¹³⁸Ba in the g7/2–d5/2–d3/2–h11/2–s1/2 shell model with pairing and quadrupole forces, spin 0

¹³⁸Ba is modelled as six protons outside an inert ¹³²Sn core, in the finite basis of the orbits 0g7/2, 1d5/2, 1d3/2, 0h11/2 and 2s1/2 at ε = 0, 1, 2.4, 2.8 and 3 MeV. They interact only through pairing of time-reversed states, with G = 0.1 MeV (so that a J = 0 pair in one orbit gains (j + ½)G), and the force −0.015 MeV·(r₁r₂/b²)² P₂(cos θ₁₂) between distinct nucleons, for oscillator orbitals of length b. Bound E, the lowest of the 916 levels with spin I = 0 and either parity.

Bounds are rounded outwards (lower ones down, upper ones up). Gaps come from the printed numbers.

Some diagonal elements of the interaction V, in MeV:
g7/2–g7/2, J = 0, 2, 4, 6: −0.51, −0.05, 0.04, 0.04
g7/2–d5/2, J = 1…6: −0.09, −0.05, 0.02, 0.05, 0.05, −0.04
g7/2–d3/2, J = 2…5: −0.07, 0.03, 0.03, 0.04
d5/2–d5/2, J = 0, 2, 4: −0.40, −0.01, 0.05
d5/2–d3/2, J = 1…4: −0.06, −0.01, 0.07, −0.01
d3/2–d3/2, J = 0, 2: −0.29, 0.05
Between J = 0 pairs in g7/2, d5/2, d3/2, h11/2, s1/2, V ≈ [−0.51, −0.36, −0.38, −0.49, −0.20; −0.36, −0.40, −0.28, −0.42, −0.32; −0.38, −0.28, −0.29, −0.35, −0.26; −0.49, −0.42, −0.35, −0.76, −0.24; −0.20, −0.32, −0.26, −0.24, −0.10].

Average over all determinants of (g7/2)⁶. Pair counts times means of the unrounded V are 15·0.001 for g7/2–g7/2. With Σε = 0, this centroid, taken without regard to spin, is 0.02.

H is the sum over 15 pairs of V + (ε₁ + ε₂)/5, whose lowest eigenvalues are at least −1.263 (J = 0⁺), −0.062 (J = 2⁺), 0.017 (J = 4⁺) and 0.030 (J = 6⁺). So E ≥ 15·(−1.263) ≥ −18.95. By Yang's bound one pair state holds at most 6·28/(2·32) = 21/8 pairs, so filling the multiplets gives E ≥ (21/8)·(−1.263) + (99/8)·(−0.062) ≥ −4.09.

Minimizing ⟨H⟩ over two-body density matrices that obey necessary conditions gives a lower bound. Coupled to good angular momentum, the matrix has 160 entries, with ⟨I²⟩ = 0. D, Q and G require ⟨O†O⟩ ≥ 0 for O = aa, a†a† and a†a, and T1 and T2 require ⟨O†O + OO†⟩ ≥ 0 for a†a†a† and a†a†a, in blocks labelled by the rank and parity of O. Where a row's optimum clearly violates a block not yet imposed, one is named.
conditions | blocks, largest size | E ≥ | gap | violated eigenvalue | time
D | 17, 9 | −10.4793 | 1080% | G(1⁺): −0.94 | 50 ms
DQ | 34, 9 | −10.4793 | 1080% | G(1⁺): −0.94 | 0.1 s
DG | 37, 14 | −0.9244 | 6.1% | T2(3/2⁺): −0.018 | 0.2 s
DQG | 54, 14 | −0.9244 | 6.1% | T2(3/2⁺): −0.018 | 0.3 s
+T1 | 81, 37 | −0.9244 | 6.1% | T2(3/2⁺): −0.018 | 2 s
+T2 | 112, 118 | −0.8759 | 0.66% | – | 26 s
From above, seniority 0 (29 states, 40 ms) gives −0.8455 and diagonalization in the better parity sector (31,124 states, 2 s) gives −0.8700. So −0.8759 ≤ E ≤ −0.8700 MeV, with the lower bound from the +T2 row, whose own certificate isn't printed. Gaps to that upper bound are shares of 0.8900 MeV, the trial state's gain below the centroid.

In the trial state, the DQG certificate's squares make up its gap of 0.0544 MeV (G 58%, D 42%). Of its 20 G blocks, these matter most. Listed, from unrounded values, are the lowest eigenvalue at the DQ optimum, the MeV lost if the block is dropped, its squares' value in the trial state, and the main transitions in its leading square (where that is well determined).
block | eigenvalue | loss | value | transitions
(3⁺) | −0.81 | 0.054 | 0.004 | 97% h11/2→h11/2
(5⁺) | −0.79 | 0.053 | 0.002 | 99% h11/2→h11/2
(2⁺) | −0.78 | 0.047 | 0.01 | 60% d3/2→g7/2, 22% d5/2→g7/2, 9% s1/2→d3/2
(1⁺) | −0.94 | 0.043 | 0.002 | –
(4⁺) | −0.78 | 0.015 | 0.01 | 46% s1/2→g7/2, 24% d3/2→d5/2, 18% d5/2→g7/2

The orbits' occupations (uncertified), and the number of pairs in the fullest J = 0 state:
optimum | g7/2 | d5/2 | d3/2 | h11/2 | s1/2 | pairs
DQ | 2.70 | 1.16 | 0.59 | 1.27 | 0.28 | 10.53
DQG | 5.54 | 0.32 | 0.06 | 0.07 | 0.01 | 1.68
+T1 | 5.54 | 0.32 | 0.06 | 0.07 | 0.01 | 1.68
+T2 | 5.60 | 0.28 | 0.05 | 0.06 | 0.01 | 1.67
seniority 0 | 5.64 | 0.25 | 0.04 | 0.06 | 0.01 | 1.67
diagonalization | 5.62 | 0.27 | 0.04 | 0.06 | 0.01 | 1.66

The lowest level of each of these spins, with the same H, has these two lower bounds and upper bound:
I | DQG | +T2 | E ≤
0 | −0.93 | −0.88 | −0.87
2 | −0.89 | −0.80 | −0.18
4 | −0.76 | −0.58 | −0.08
6 | −0.53 | −0.21 | −0.07
8 | −0.15 | 0.30 | 0.97
10 | 0.38 | 0.95 | 1.12
Above the I = 0 level, I = 2 lies at 0.07 to 0.70, I = 4 lies at 0.29 to 0.80 and I = 6 lies at 0.66 to 0.81 MeV, and I = 8 and 10 lie above it too.